Delsarte–Yudin bounds for 42 particles on the sphere S³ with the Gaussian core exp(−2.5r²)

N = 42 classical particles lie on the unit sphere in ℝ⁴, and r is the chord between two. The energy E sums exp(−2.5r²) over all 861 pairs, and E₀ is its minimum.

Bounds are rounded outwards (lower ones down, upper ones up). Gaps come from the printed bounds, and shares of the gap are rounded so that they add up.

With t = x·y = 1 − r²/2, a pair has f(t) = exp(5t − 5). The zonal polynomials of S³ are P₁ = t, P₂ = (4t² − 1)/3, P₃ = 2t³ − t, P₄ = (16t⁴ − 12t² + 1)/5, P₅ = (16t⁵ − 16t³ + 3t)/3, P₆ = (64t⁶ − 80t⁴ + 24t² − 1)/7, … By the addition theorem, each structure factor S_k = 1 + (1/21) Σ_pairs P_k(t) is a sum of squares. For h = Σ c_k P_k,
E = 882 c₀ − 21 h(1) + Σ_pairs (f − h) + 21 Σ_(k≥1) c_k S_k,
so E₀ ≥ 882 c₀ − 21 h(1) if h ≤ f and c₁, c₂, … ≥ 0.

Where should h touch f? The uniform moments are ⟨t^j⟩ = 0, 1/4, 0, 1/8, 0, 5/64, 0, 7/128, … If S₁ to S_m vanished, a particle's 41 partners would have Σ t^j = 42⟨t^j⟩ − 1 = −1, 19/2, −1, 17/4, −1, 73/32, −1, 83/64, … up to j = m. Rule m, the Gauss or Radau quadrature for these sums, puts w partners at each root t of a polynomial. As f's derivatives are nonnegative, its Hermite interpolant there is an h ≤ f. Each has c_k ≥ 0, and proves E₀ ≥ 21 Σ w f. The last column is the rule's own 1 + Σ w P_(m+1)(t), which no real configuration can make negative. All entries are calculated from the unrounded t and w.
m | polynomial | t (w) | f(t) | lower bound | S_(m+1)
1 | 41t + 1 | −0.024 (41) | 0.005964 | 5.1 | −13
2 | (t + 1)(80t − 17) | −1 (8.01), 0.213 (32.99) | 4.540×10⁻⁵, 0.01950 | 13.5 | −13
3 | 74t² + 6t − 17 | −0.522 (19.81), 0.440 (21.19) | 0.0004966, 0.06095 | 27.3 | −6.4
4 | (t + 1)(102t² − 22t − 17) | −1 (2.75), −0.314 (21.94), 0.530 (16.31) | 4.540×10⁻⁵, 0.001399, 0.09541 | 33.32 | −6.0
5 | 28t³ + 6t² − 12t − 1 | −0.733 (9.24), −0.081 (19.49), 0.600 (12.26) | 0.0001728, 0.004488, 0.1351 | 36.672 | −2.6
6 | (t + 1)(176t³ − 6t² − 66t + 1) | −1 (1.1), −0.603 (11.51), 0.015 (17.51), 0.622 (10.88) | 4.540×10⁻⁵, 0.0003301, 0.007268, 0.1512 | 37.312 | −0.60
7 | 96t⁴ + 80t³ − 42t² − 30t + 1 | −0.929 (2), −0.561 (11.36), 0.032 (16.93), 0.625 (10.71) | 6.466×10⁻⁵, 0.0004080, 0.007907, 0.1532 | 37.356 | 5.1
At m = 8, the rule has a root outside (−1, 1). Rule 7 has S₉ = 2.9, S₁₀ = −2.6, S₁₁ = 0.68, S₁₂ = 1.1, S₁₃ = 0.96.

For an explicit h of degree 5, round the nodes to −0.7, −0.7, −0.1, −0.1, 0.6, 0.6 (doubled where h is tangent). Calculated unrounded and shown to 6 decimals, f's divided differences are
order 0: 0.000203, 0.000203, 0.004087, 0.004087, 0.135335, 0.135335
order 1: 0.001017, 0.006472, 0.020434, 0.187498, 0.676676
order 2: 0.009091, 0.023269, 0.238663, 0.698826
order 3: 0.02363, 0.165687, 0.657377
order 4: 0.109275, 0.378223
order 5: 0.206883
h = 0.000203 + 0.001017(t + 0.7) + 0.009091(t + 0.7)² + 0.02363(t + 0.7)²(t + 0.1) + 0.109275(t + 0.7)²(t + 0.1)² + 0.206883(t + 0.7)²(t + 0.1)²(t − 0.6)
= 0.006455 + 0.027982t + 0.056121t² + 0.161231t³ + 0.316158t⁴ + 0.206883t⁵
= 0.060005 + 0.173249 P₁ + 0.219929 P₂ + 0.184057 P₃ + 0.098799 P₄ + 0.038791 P₅.
Here f − h = (t + 0.7)²(t + 0.1)²(t − 0.6)² f⁽⁶⁾(ξ)/720 ≥ 0, h(1) = 0.77483 and E₀ ≥ 36.65.

Rule 7 violates S₁₀ ≥ 0. Linear programs go further, with h ≤ f proved in interval arithmetic.
degree | k > 7 held at S_k ≈ 0 | nearest shells t (w) with w ≥ 0.01, uncertified | lower bound | next S_k ≤ −0.002 (k ≤ 24) | seconds
10 | 10 | −0.474 (7.72), 0.041 (16.4), 0.626 (10.65) | 37.363 | S₁₁ = −1.9 | 0.07
11 | 10, 11 | −0.193 (5.76), 0.074 (13.35), 0.627 (10.54) | 37.371 | S₁₂ = −0.032 | 0.07
12 | 10, 11, 12 | −0.19 (5.82), 0.075 (13.27), 0.627 (10.54) | 37.371 | S₁₈ = −0.087 | 0.08
18 | 10, 11, 18 | −0.189 (5.85), 0.075 (13.23), 0.627 (10.54) | 37.371 | S₁₉ = −0.075 | 0.09
24 | 10, 11, 18, 19 | −0.184 (5.87), 0.076 (13.14), 0.627 (10.54) | 37.372 | – | 0.1

The best of 1000 numerical descents has, numerically, 4 kinds of site (24 + 12 + 4 + 2), with t from −1 to 0.694. Its verified energy gives 37.372 ≤ E₀ ≤ 37.529. Random positions average 56.47, so the correlation energy (the amount that the upper bound saves) is 18.94. Relative to the correlation energy, the gap is 171% at degree 1, 127% at 2, 54% at 3, 22% at 4, 4.5% at 5, 1.1% at 6, 0.91% at 7, 0.88% at 10, 0.83% at 11, 0.83% at 12, 0.83% at 18 and 0.83% at 24.

Of the remaining gap of 0.157, Σ (f − h) supplies 21.0% (all shares are uncertified, and from unrounded values). Here the trial's pairs are assigned to the relaxed optimum's nearest shell in t:
r | partners, relaxed | partners, trial | share of gap
0.864 | 10.5 | 10.57 | 15.4%
1.360 | 13.1 | 11.24 | 4.6%
1.539 | 5.87 | 8 | 0.3%
1.701 | 0.15 | 0.86 | under 0.1%
1.802 | 10.1 | 8.86 | 0.2%
1.989 | 0.85 | 0.86 | 0.5%
2.000 | 0.30 | 0.62 | under 0.1%
The S_k supply 79.0%, with 1.7% from those that the next table leaves out. Forbidding P_k at degree 24 adds the last column to the relative gap. A 0 means zero within the solvers' tolerance.
k | c_k | relaxed S_k | trial S_k | share of gap | loss
1 | 0.183 | 0 | 0 | 0% | 195%
2 | 0.240 | 0 | 2.6×10⁻⁵ | 0.1% | 155%
4 | 0.129 | 0 | 0.014 | 24.5% | 47%
5 | 0.0610 | 0 | 0.00043 | 0.4% | 19%
6 | 0.0209 | 0 | 0.032 | 9.0% | 2.7%
7 | 0.00412 | 0 | 0.73 | 40.2% | 0.091%
8 | 0 | 5.7 | 4.5 | 0% | 0
9 | 0 | 0.79 | 0.54 | 0% | 0
10 | 0.000365 | 0 | 0.62 | 3.1% | 0.051%

No slack term can exceed the gap, so a ground state has S₁ ≤ 0.157/(21c₁) ≤ 0.041, or |Σx| ≤ 1.4.